A two-electron CdTe quantum dot in a magnetic field

Two electrons move in a continuous plane with ħω₀ = 0.5 meV of parabolic confinement and a perpendicular field of 0.3 T. CdTe is modelled by one band with m* = 0.096, dielectric constant 10.2 and |g*| = 1.6, taking 1 hartree = 27211.4 meV and μ_B = 0.057884 meV/T as exact. Is the ground state a singlet or a triplet?

Bounds on ε, on energies and on the fields at which levels change order are rounded outwards (lower ones down, upper ones up). Percentages come from the printed bounds.

In meV, ½ħω_c = 0.057884 × 0.3/0.096 = 0.18089, ħω = √(0.5² + 0.18089²) = 0.53172, and the effective hartree is 27211.4 × 0.096/10.2² = 25.109. So the relative motion is p² + r²/4 + λ/r with λ = √(25.109/0.53172) = 6.8718. If λ/r raises its lowest level of angular momentum m by ε, the energy is 0.53172(2 + m + ε) − 0.18089m, less 1.6 × 0.057884 × 0.3 = 0.02778 for the triplets of odd m. Only m ≥ 0 can win.

In the free state, Bazley gives ε ≥ min(λ/⟨r⟩, 2), and first order ε ≤ λ⟨r⟩/(2m + 1). The tangent 1/r ≥ 3/2a − r²/2a³ leaves an oscillator.
m | ⟨r⟩ | Bazley | a | tangent | first order
0 | √(π/2) | 2.000 | 2.5 | 4.1231 + 1(√0.1204 − 1), so 3.470 | 8.613
1 | (3/2)√(π/2) | 2.000 | 2.7 | 3.8177 + 2(√0.3018 − 1), so 2.916 | 4.307
2 | (15/8)√(π/2) | 2.000 | 3 | 3.4359 + 3(√0.4910 − 1), so 2.538 | 3.230

Now let f be that state times n powers of r. Rayleigh–Ritz gives upper bounds, and the inner projection λ/r ≥ λ|g⟩⟨g|r|g⟩⁻¹⟨g|, on the functions g = (free Hamiltonian − energy)f, gives lower ones.
m | at λ = 0 | simple bounds | n = 8
0 | 1.063 | [2.908, 5.644] | [3.27415, 3.27416]
1 | 1.386 | [2.936, 3.677] | [3.16527, 3.16528]
2 | 1.765 | [3.114, 3.483] | [3.26590, 3.26591]
The tangent at a = 3.2 puts m = 3 above 3.294 even with the Zeeman term, and rises by about 0.22 for each further m. So the ground state is the m = 1 triplet, with the m = 2 singlet 0.10062 to 0.10064 meV higher. Of the listed m, the simple bounds would leave m = 0, 1 and 2 open.

The first five m have these energies at other fields, where a higher m may lie lower.
B (T) | ħω | λ | m = 0 | m = 1 | m = 2 | m = 3 | m = 4
0 | √(0.25 + 0²) = 0.5000 | 7.086 | [3.123, 3.124] | [3.215, 3.216] | [3.450, 3.451] | [3.770, 3.771] | [4.140, 4.141]
0.075 | √(0.25 + 0.04522²) = 0.5020 | 7.072 | [3.133, 3.134] | [3.173, 3.174] | [3.371, 3.372] | [3.640, 3.641] | [3.974, 3.975]
0.15 | √(0.25 + 0.09044²) = 0.5081 | 7.030 | [3.162, 3.163] | [3.151, 3.152] | [3.314, 3.315] | [3.536, 3.537] | [3.837, 3.838]
0.45 | √(0.25 + 0.27133²) = 0.56888 | 6.644 | [3.448, 3.449] | [3.244, 3.245] | [3.291, 3.292] | [3.350, 3.351] | [3.549, 3.550]
0.6 | √(0.25 + 0.3618²) = 0.6172 | 6.378 | [3.671, 3.672] | [3.375, 3.376] | [3.375, 3.376] | [3.367, 3.368] | [3.530, 3.531]
0.9 | √(0.25 + 0.5427²) = 0.7379 | 5.833 | [4.213, 4.214] | [3.743, 3.744] | [3.665, 3.666] | [3.543, 3.544] | [3.657, 3.658]

These selected pairs of levels provably change order:
m | n | between (T) | width/upper end | time
0 and 1 | 2 | not resolved | – | –
0 and 1 | 3 | 0.09 and 0.28 | 68% | 0.34 s
0 and 1 | 4 | 0.1337 and 0.1355 | 1.3% | 0.26 s
0 and 1 | 6 | 0.13438 and 0.13439 | 0.0074% | 0.22 s
1 and 3 | 8 | 0.58860 and 0.58861 | 0.0017% | 0.25 s
1 and 2 | 8 | 0.59787 and 0.59788 | 0.0017% | 0.27 s